The quantum defect of the 1s np series around a charge 6 with an inner particle of mass 5 and charge −1

In atomic units and in the continuum, with a fixed centre, H = p₁²/10 + p₂²/2 − 6/r₁ − 6/r₂ + 1/r₁₂. Write its levels with L = 1 and odd parity as −90 + εₙ, for n = 2, 3, …, and bound εₙ.

Final and intermediate bounds are rounded outwards (lower ones down, upper ones up), with their coefficients rounded in the safe direction. Gaps come from the printed bounds.

1. Projection. Let P put particle 1 in e^(−30r), at −90. States orthogonal to P lie above −45/2 − 18 = −81/2 even without repulsion. As ⟨r₁²⟩ = 1/300 ≤ 0.0578², Pr₁₂P ≤ √(r² + 0.0578²)P, with r = r₂. By Cauchy–Schwarz 1/r₁₂ ≥ P(Pr₁₂P)⁻¹P, so the εₙ lie above the p levels of V = −6/r + 1/√(r² + 0.0578²).

2. Tangents. With y = r/0.0578, the repulsion is 0.0578f(y)/r², where f = y²/√(1 + y²). Its slope y(y² + 2)/(1 + y²)^(3/2) rises until y = √2 and then stays above 1, so f lies above its tangents of slope at most 1, whose coefficients are rounded down here. Each gives a Coulomb potential with a 1/r² term, which is solved by lowering ℓ and n by some δ. The rows include the best of six tangents tried.
At y = 8/15, the line 0.836y − 0.196 gives V ≥ −5.164/r − 0.0114/r², δ = 1.5 − √(1.5² − 0.0228) ≤ 0.00762 and ε₂ ≥ −5.164²/(2·1.99238²) ≥ −3.3590.
At y = 3/4, the line 0.984y − 0.288 gives V ≥ −5.016/r − 0.0167/r², δ = 1.5 − √(1.5² − 0.0334) ≤ 0.0112 and ε₂ ≥ −5.016²/(2·1.9888²) ≥ −3.1806.
At y² = (√5 − 1)/2, the line y − 0.301 gives V ≥ −5/r − 0.0174/r², δ = 1.5 − √(1.5² − 0.0348) ≤ 0.0117 and ε₂ ≥ −5²/(2·1.9883²) ≥ −3.1619.

3. Trial states. The cloud of e^(−30r) has the potential 1/r − (30 + 1/r)e^(−60r) < 1/r. So outer orbitals of charge 5 give εₙ ≤ −25/(2n²), by min–max. For re^(−5r/2) the exponential term takes off a further (1/13)⁵·(30 + 65/4) ≥ 0.00012, so ε₂ ≤ −25/8 − 0.00012 ≤ −3.1251.

Result: −3.1619 ≤ ε₂ ≤ −3.1251. Relative to the fully screened binding energy, 25/8, the gaps are 7.5% (slope 0.836), 1.8% (slope 0.984) and 1.2% (slope 1). Higher up, with the best of these lines each time:
−1.400 ≤ −5²/(2·2.9883²) ≤ ε₃ ≤ −25/18 ≤ −1.388
−0.7859 ≤ −5²/(2·3.9883²) ≤ ε₄ ≤ −25/32 ≤ −0.7812
−0.3486 ≤ −5²/(2·5.9883²) ≤ ε₆ ≤ −25/72 ≤ −0.3472
−0.031287 ≤ −5²/(2·19.9883²) ≤ ε₂₀ ≤ −1/32 = −0.03125
Every member's quantum defect lies between 0 and 0.0117.

Second case. With a fixed centre, H = p₁²/10 + p₂²/2 − 8/r₁ − 8/r₂ + 1/r₁₂. Write its levels with L = 1 and odd parity as −160 + εₙ, for n = 2, 3, …, and bound εₙ.

1. Projection. Let P put particle 1 in e^(−40r), at −160. States orthogonal to P lie above −40 − 32 = −72 even without repulsion. As ⟨r₁²⟩ = 3/1600 ≤ 0.0434², Pr₁₂P ≤ √(r² + 0.0434²)P, with r = r₂. By Cauchy–Schwarz 1/r₁₂ ≥ P(Pr₁₂P)⁻¹P, so the εₙ lie above the p levels of V = −8/r + 1/√(r² + 0.0434²).

2. Tangents. With y = r/0.0434, the repulsion is 0.0434f(y)/r², where f = y²/√(1 + y²).
At y = 8/15, the line 0.836y − 0.196 gives V ≥ −7.164/r − 0.00851/r², δ = 1.5 − √(1.5² − 0.01702) ≤ 0.00569 and ε₂ ≥ −7.164²/(2·1.99431²) ≥ −6.4521.
At y = 3/4, the line 0.984y − 0.288 gives V ≥ −7.016/r − 0.0125/r², δ = 1.5 − √(1.5² − 0.025) ≤ 0.00836 and ε₂ ≥ −7.016²/(2·1.99164²) ≥ −6.2048.
At y² = (√5 − 1)/2, the line y − 0.301 gives V ≥ −7/r − 0.0131/r², δ = 1.5 − √(1.5² − 0.0262) ≤ 0.00876 and ε₂ ≥ −7²/(2·1.99124²) ≥ −6.1791.

3. Trial states. The cloud of e^(−40r) has the potential 1/r − (40 + 1/r)e^(−80r) < 1/r. So outer orbitals of charge 7 give εₙ ≤ −49/(2n²), by min–max. For re^(−7r/2) the exponential term takes off a further (7/87)⁵·(40 + 87/4) ≥ 0.00020, so ε₂ ≤ −49/8 − 0.00020 = −6.1252.

Result: −6.1791 ≤ ε₂ ≤ −6.1252. Relative to the fully screened binding energy, 49/8, the gaps are 5.3% (slope 0.836), 1.3% (slope 0.984) and 0.88% (slope 1). Higher up, with the best of these lines each time:
−2.739 ≤ −7²/(2·2.99124²) ≤ ε₃ ≤ −49/18 ≤ −2.722
−1.5380 ≤ −7²/(2·3.99124²) ≤ ε₄ ≤ −49/32 ≤ −1.5312
−0.6826 ≤ −7²/(2·5.99124²) ≤ ε₆ ≤ −49/72 ≤ −0.6805
−0.061304 ≤ −7²/(2·19.99124²) ≤ ε₂₀ ≤ −49/800 = −0.06125
Every member's quantum defect lies between 0 and 0.00876.

Third case. With a fixed centre, H = p₁²/10 + p₂²/2 − 12/r₁ − 12/r₂ + 1/r₁₂. Write its levels with L = 1 and odd parity as −360 + εₙ, for n = 2, 3, …, and bound εₙ.

1. Projection. Let P put particle 1 in e^(−60r), at −360. States orthogonal to P lie above −90 − 72 = −162 even without repulsion. As ⟨r₁²⟩ = 1/1200 ≤ 0.0289², Pr₁₂P ≤ √(r² + 0.0289²)P, with r = r₂. By Cauchy–Schwarz 1/r₁₂ ≥ P(Pr₁₂P)⁻¹P, so the εₙ lie above the p levels of V = −12/r + 1/√(r² + 0.0289²).

2. Tangents. With y = r/0.0289, the repulsion is 0.0289f(y)/r², where f = y²/√(1 + y²).
At y = 8/15, the line 0.836y − 0.196 gives V ≥ −11.164/r − 0.00567/r², δ = 1.5 − √(1.5² − 0.01134) ≤ 0.00379 and ε₂ ≥ −11.164²/(2·1.99621²) ≥ −15.6386.
At y = 3/4, the line 0.984y − 0.288 gives V ≥ −11.016/r − 0.00833/r², δ = 1.5 − √(1.5² − 0.01666) ≤ 0.00557 and ε₂ ≥ −11.016²/(2·1.99443²) ≥ −15.2539.
At y² = (√5 − 1)/2, the line y − 0.301 gives V ≥ −11/r − 0.00870/r², δ = 1.5 − √(1.5² − 0.0174) ≤ 0.00582 and ε₂ ≥ −11²/(2·1.99418²) ≥ −15.2135.

3. Trial states. The cloud of e^(−60r) has the potential 1/r − (60 + 1/r)e^(−120r) < 1/r. So outer orbitals of charge 11 give εₙ ≤ −121/(2n²), by min–max. For re^(−11r/2) the exponential term takes off a further (11/131)⁵·(60 + 131/4) ≥ 0.00038, so ε₂ ≤ −121/8 − 0.00038 ≤ −15.1253.

Result: −15.2135 ≤ ε₂ ≤ −15.1253. Relative to the fully screened binding energy, 121/8, the gaps are 3.4% (slope 0.836), 0.85% (slope 0.984) and 0.58% (slope 1). Higher up, with the best of these lines each time:
−6.749 ≤ −11²/(2·2.99418²) ≤ ε₃ ≤ −121/18 ≤ −6.722
−3.793 ≤ −11²/(2·3.99418²) ≤ ε₄ ≤ −121/32 ≤ −3.781
−1.6839 ≤ −11²/(2·5.99418²) ≤ ε₆ ≤ −121/72 ≤ −1.6805
−0.151339 ≤ −11²/(2·19.99418²) ≤ ε₂₀ ≤ −121/800 = −0.15125
Every member's quantum defect lies between 0 and 0.00582.